The 6fδ level of MgH¹²⁺ at R = 6 bohr

An electron in ℝ³ has H = −½Δ − 12/r_A − 1/r_B in atomic units, with A and B fixed 6 apart. In ξ = (r_A+r_B)/6 and η = (r_B−r_A)/6, 6fδ has axial angular momentum m = 2, 2 nodes in ξ and one node in η. We enclose the 6fδ eigenvalue E.

Bounds are rounded outwards (lower ones down, upper ones up). Gaps and percentages come from the printed numbers, unless stated otherwise.

At R = 0 the level is the 6f state of charge 13, at −169/72. 5dδ and 6fδ never cross, so at large R they end at −72/25 (n = 5 on A) and −2 (n = 6 on A), 6fδ with parabolic numbers n₁ = 2, n₂ = 1. The multipole series −2 − 1/R + 3/(4R²) + 29/(8R³) estimates −2.1291, without proof.

With E = −(1/18)p², 2r_Ar_B(H−E) splits into
X = −∂(ξ²−1)∂ + 4/(ξ²−1) + p²(ξ²−1) − 78ξ on ξ > 1 and Y = −∂(1−η²)∂ + 4/(1−η²) + p²(1−η²) − 66η on |η| < 1.
Let α be X's third eigenvalue, and β Y's second. Both grow with p, and they cancel at the p of 6fδ. So any p and λ with α ≥ λ ≥ −β prove E ≥ −(1/18)p², and the reverse inequalities prove the reverse.

For a lower bound take p = 6.25 and λ = −10.4, and put ν = 78/2p = 156/25 and x = 12.5(ξ−1). Expand in Laguerre functions, f = x e^(−x/2) Σ cₖLₖ⁽²⁾(x), whose squared norms go as the binomials C(k+2,2). X is the diagonal 25(k+3/2) − ν(ν−1) − 78, plus D†D with D = x d/dx + x/2 − 131/25, minus 25/(x+25). D†D is a sum of squares that link neighbouring k. The last term is −1 plus more squares, since f²x/(x+25) is the minimum of (f−d)² + xd²/25 over a second series d with coefficients dₖ. Dropping the squares that reach k ≥ 4 can only lower X + 10.4. It leaves a diagonal tail ≥ 36.2 and this form, exact in the proof and rounded here:
−63.80c₀² − 116.4c₁² − 82.79c₂² + 112.0c₃² + (4.24c₀ + 3c₁)² + 3(3.24c₁ + 4c₂)² + 6(2.24c₂ + 5c₃)² + (c₀ − d₀)² + 3(c₁ − d₁)² + 6(c₂ − d₂)² + 10(c₃ − d₃)² + 0.12(d₀ − d₁)² + 0.48(d₁ − d₂)² + 1.2(d₂ − d₃)².
Gaussian elimination, here and below on the exact form, gives the pivots 1.12 (d₀), −45.7 (c₀), 3.59 (d₁), −71.9 (c₁), 7.62 (d₂), 17.3 (c₂), 11.0 (d₃), 6.92 (c₃). Each negative one counts an eigenvalue under λ, and with 2 negative pivots, α ≥ −10.4.

On series Σ (2l+1)uₗPₗ⁽²⁾(η) of associated Legendre functions, Y − 10.4 has the form Σ C(l+2,4)[(2l+1)(l²+l−76.4)uₗ² + 66(l+3)(uₗ−uₗ₊₁)² + 39.0625(l+3)(l+4)(uₗ−uₗ₊₂)²/(2l+3)]. Dropping the squares that reach l ≥ 11 leaves a tail ≥ 55.6 and this symmetric 9×9 band matrix:
l | diagonal | to l+1 | to l+2 | pivot
2 | 145.4 | −330 | −167.4 | 145
3 | 967.5 | −1980 | −911.5 | 219
4 | 4446 | −6930 | −2983 | −21230
5 | 16030 | −18480 | −7572 | 25479
6 | 48145 | −41580 | −16406 | 38361
7 | 125604 | −83160 | −31847 | 67298
8 | 293308 | −152460 | −56990 | 128675
9 | 530939 | −261360 | – | 201269
10 | 667622 | – | – | 32105
With one negative pivot, β ≥ 10.4 and E ≥ −(1/18)(6.25)² ≥ −2.171.

For an upper bound keep every square, but set the coefficients with k ≥ 4 or l ≥ 11 to zero, which can only raise α and β. At p = 6.18, λ = −11.5 and ν = 650/103, X + 11.5 gives
−63.93c₀² − 117.6c₁² − 86.96c₂² + 102.3c₃² + (4.311c₀ + 3c₁)² + 3(3.311c₁ + 4c₂)² + 6(2.311c₂ + 5c₃)² + 10(1.311c₃)² + (c₀ − d₀)² + 3(c₁ − d₁)² + 6(c₂ − d₂)² + 10(c₃ − d₃)² + 0.1214(d₀ − d₁)² + 0.4854(d₁ − d₂)² + 1.214(d₂ − d₃)² + 2.427d₃²,
with pivots 1.12 (d₀), −45.2 (c₀), 3.59 (d₁), −71.6 (c₁), 7.64 (d₂), 16.0 (c₂), 13.4 (d₃), −22.8 (c₃), so α < −11.5. Y − 11.5 gives Σ C(l+2,4)[(2l+1)(l²+l−77.5)uₗ² + 66(l+3)(uₗ−uₗ₊₁)² + 38.1924(l+3)(l+4)(uₗ−uₗ₊₂)²/(2l+3)]:
l | diagonal | to l+1 | to l+2 | pivot
2 | 136.2 | −330 | −163.7 | 136
3 | 908.7 | −1980 | −891.2 | 109
4 | 4228 | −6930 | −2917 | −47794
5 | 15417 | −18480 | −7403 | 22672
6 | 46712 | −41580 | −16041 | 34335
7 | 122646 | −83160 | −31138 | 55648
8 | 287747 | −152460 | −55721 | 81533
9 | 616959 | −261360 | – | 51920
10 | 1.229×10⁶ | – | – | −1.98×10⁶
With 2 negative pivots, β < 11.5 and E < −2.121.

Keeping N Laguerre and L Legendre terms, and tuning p, gives these bounds on E. The spreads are the distances between the two bounds on α, and on β, at the true p.
N | L | α spread | β spread | lower | upper | gap/(−E) | time
0 | 0 | – | – | −5.85 | none | – | 7 ms
4 | 3 | 0.1 | 83 | −4.21 | −1.44 | 130% | 10 ms
4 | 5 | 0.1 | 33 | −2.94 | −1.88 | 50% | 9 ms
4 | 7 | 0.1 | 12 | −2.43 | −2.08 | 16% | 9 ms
4 | 9 | 0.1 | 1 | −2.167 | −2.133 | 1.6% | 10 ms
5 | 11 | 8×10⁻⁵ | 0.03 | −2.13808 | −2.13742 | 0.031% | 10 ms
5 | 13 | 8×10⁻⁵ | 0.0003 | −2.1374949 | −2.1374859 | 0.00042% | 10 ms
6 | 15 | 2×10⁻⁷ | 2×10⁻⁶ | −2.137487190 | −2.137487148 | 2.0×10⁻⁶% | 10 ms
The first row, with no squares, solves 14p + 39/p − 1521/p² = 133. With long cuts but one whole group of squares omitted, the bound is −3.48 without 66(1−η) (63% too low), −2.96 without p²(1−η²) (38% too low), −2.46 without D†D (15% too low) and −2.1426 without the differences of the dₖ (0.24% too low). The estimate −2.1291 was 0.39% too high.

Uncertified, the eigenfunctions of X and Y for 6fδ have ⟨ξ⟩ = 1.581, ⟨ξ²⟩ = 2.702, ⟨η⟩ = 0.659 and ⟨η²⟩ = 0.480. So ⟨1/r_A⟩ = (1/3)(1.581 + 0.659)/(2.702 − 0.480) = 0.336, ⟨1/r_B⟩ = (1/3)(1.581 − 0.659)/(2.702 − 0.480) = 0.138. Their unrounded values give ⟨−½Δ⟩ = 2.03 and, by the virial theorem, dE/dR = 0.018.

Going through the components of 6f, cuts that reach a gap of 0.01% before rounding give:
level | ξ, η nodes | p | N | L | E
6fσ | 2, 3 | 6.2 | 6 | 15 | [−2.1694, −2.1692]
6fπ | 2, 2 | 6.2 | 5 | 14 | [−2.1513, −2.1512]
6fδ | 2, 1 | 6.2 | 5 | 12 | [−2.1376, −2.1374]
6fφ | 2, 0 | 6.2 | 5 | 10 | [−2.1268, −2.1266]
This proves 6fσ < 6fπ < 6fδ < 6fφ.